A particle in a floor plan of ten rectangles

· A · · ·
· B C · ·
D E F G H
I J · · ·

The columns are 2, 2, 3, 1 and 3 wide, and the rows, from the top, 3, 4, 1 and 2 high. Bound the lowest eigenvalue λ of the continuum −∇² in the lettered region, with ψ = 0 on its walls. How is the kinetic energy shared between the directions?

Bounds, including the ranges in percent, are rounded outwards (lower ones down, upper ones up). Gaps and those ranges come from the printed bounds.

Enlarging the region lowers λ, so the enclosing 11×10 box gives λ ≥ π²(1/121 + 1/100) ≥ 0.1802. Rounding it into a disc of the same area 45 also lowers it (Faber–Krahn), so λ ≥ 2.4048²π/45 ≥ 0.4037. Along a wall-to-wall chord of length ℓ, the kinetic energy is at least π²/ℓ² per unit probability. Summed over the axis-parallel chords through a point, 1/ℓ² is 1/121 + 1/100 = 221/12100 in E; 1/121 + 1/25 = 146/3025 in F; 1/100 + 1/25 = 1/20 in B; 1/100 + 1/16 = 29/400 in J; 1/25 + 1/25 = 2/25 in C; 1/121 + 1/9 = 130/1089 in D; and no less in A, G, H and I. So λ ≥ 221π²/12100 ≥ 0.1802.

The inscribed 5×5 rectangle BCEF gives λ ≤ 2π²/25 ≤ 0.7896. A better trial state mixes the normalized ground states of three rectangles, each extended by zero: u₁ on BCEF (5×5, level 0.7896), u₂ on DEIJ (4×3, level 1.714) and u₃ on ABEJ (2×10, level 2.567). Where they overlap, (∫uᵢuⱼ, ∫∇uᵢ·∇uⱼ) is (0.0125, −0.0719) for u₁u₂; (0.382, 0.189) for u₁u₃; (0.186, 0.134) for u₂u₃. These are rounded to the safe side, and ψ = 20u₁ + 2u₂ + u₃ has ∫ψ² ≥ 422.024 and ∫|∇ψ|² ≤ 327.607, so λ ≤ 0.7763.

Hersch's method gives each shared edge its own number p, and adds p∫ψ² over that edge to the energy on one side and −p∫ψ² on the other, which changes nothing in total. Each rectangle then separates into intervals with these Robin coefficients at their ends (∞ at walls), and λ is at least the lowest rectangle's level. The table gives each interval's two coefficients and its ground state, with rounded constants and coordinates measured within the rectangle, and adds up the exact levels, each rounded down.

rectangle | x ends: ground state | y ends: ground state | level ≥
A | (∞, ∞): sin(πx/2) | (−1.32, ∞): sinh(1.32(3−y)) | 2.467 − 1.740 = 0.727
B | (∞, −0.1): sin(0.716x) | (0.27, 1.32): sin(0.447(4−y) + 0.33) | 0.512 + 0.199 = 0.711
C | (0.1, ∞): sin(0.580(3−x)) | (0.75, ∞): sin(0.614(4−y)) | 0.336 + 0.376 = 0.712
D | (∞, −1.24): sinh(1.22x) | (−0.12, ∞): sin(1.49(1−y)) | −1.492 + 2.221 = 0.729
E | (1.24, 0.29): sin(0.716x + 0.52) | (0.69, −0.27): sin(0.452y + 0.58) | 0.512 + 0.204 = 0.716
F | (−0.29, 3.02): sin(0.0956(3−x) + 0.032) | (∞, −0.75): sin(0.845y) | 0.009 + 0.713 = 0.722
G | (−3.02, 3.02): exp(−3.02x) | (∞, ∞): sin(πy) | −9.121 + 9.869 = 0.748
H | (−3.02, ∞): sinh(3.02(3−x)) | (∞, ∞): sin(πy) | −9.121 + 9.869 = 0.748
I | (∞, −0.51): sinh(0.123x) | (∞, 0.12): sin(0.855y) | −0.016 + 0.731 = 0.715
J | (0.51, ∞): sin(1.02(2−x)) | (∞, −0.69): sinh(0.555y) | 1.035 − 0.308 = 0.727

Hence λ ≥ 0.711, set by B. Subdividing tightens this. Each row below uses the optimal p on its grid for the lower bound, and Rayleigh–Ritz with piecewise biquadratic functions for the upper one. Graded parts grow as 1:3:5:… from both ends.

parts per side | numbers p | functions | lower | upper | gap/upper | time
1 | 11 | 23 | 0.714 | 0.761 | 6.2% | 8 ms
2 equal | 62 | 125 | 0.728 | 0.752 | 3.2% | 20 ms
4 equal | 284 | 569 | 0.738 | 0.750 | 1.6% | 40 ms
8 equal | 1208 | 2417 | 0.7437 | 0.7484 | 0.63% | 0.1 s
8 graded | 1208 | 2417 | 0.7457 | 0.7480 | 0.31% | 0.1 s
16 graded | 4976 | 9953 | 0.74724 | 0.74787 | 0.084% | 0.8 s

The certificate's 0.711 closes 89% of the gap between Faber–Krahn's 0.4037 and the upper bound 0.74787.

Let T be the ground state's kinetic energy along the x axis. Multiplying that term by t is the same as dividing lengths along the axis by √t, and the new level is at most 0.74787 + (t − 1)T.

t | lower | upper | hence
0.25 | 0.4069 | 0.4082 | T ≤ 0.455
0.64 | 0.5975 | 0.5987 | T ≤ 0.418
0.81 | 0.6690 | 0.6701 | T ≤ 0.416
1.21 | 0.8314 | 0.8326 | T ≥ 0.397
1.44 | 0.9231 | 0.9243 | T ≥ 0.398
4 | 1.9198 | 1.9217 | T ≥ 0.390

With 0.74724 ≤ λ ≤ 0.74787, T is 53% to 56% of λ along x (the best trial state has 54.3%).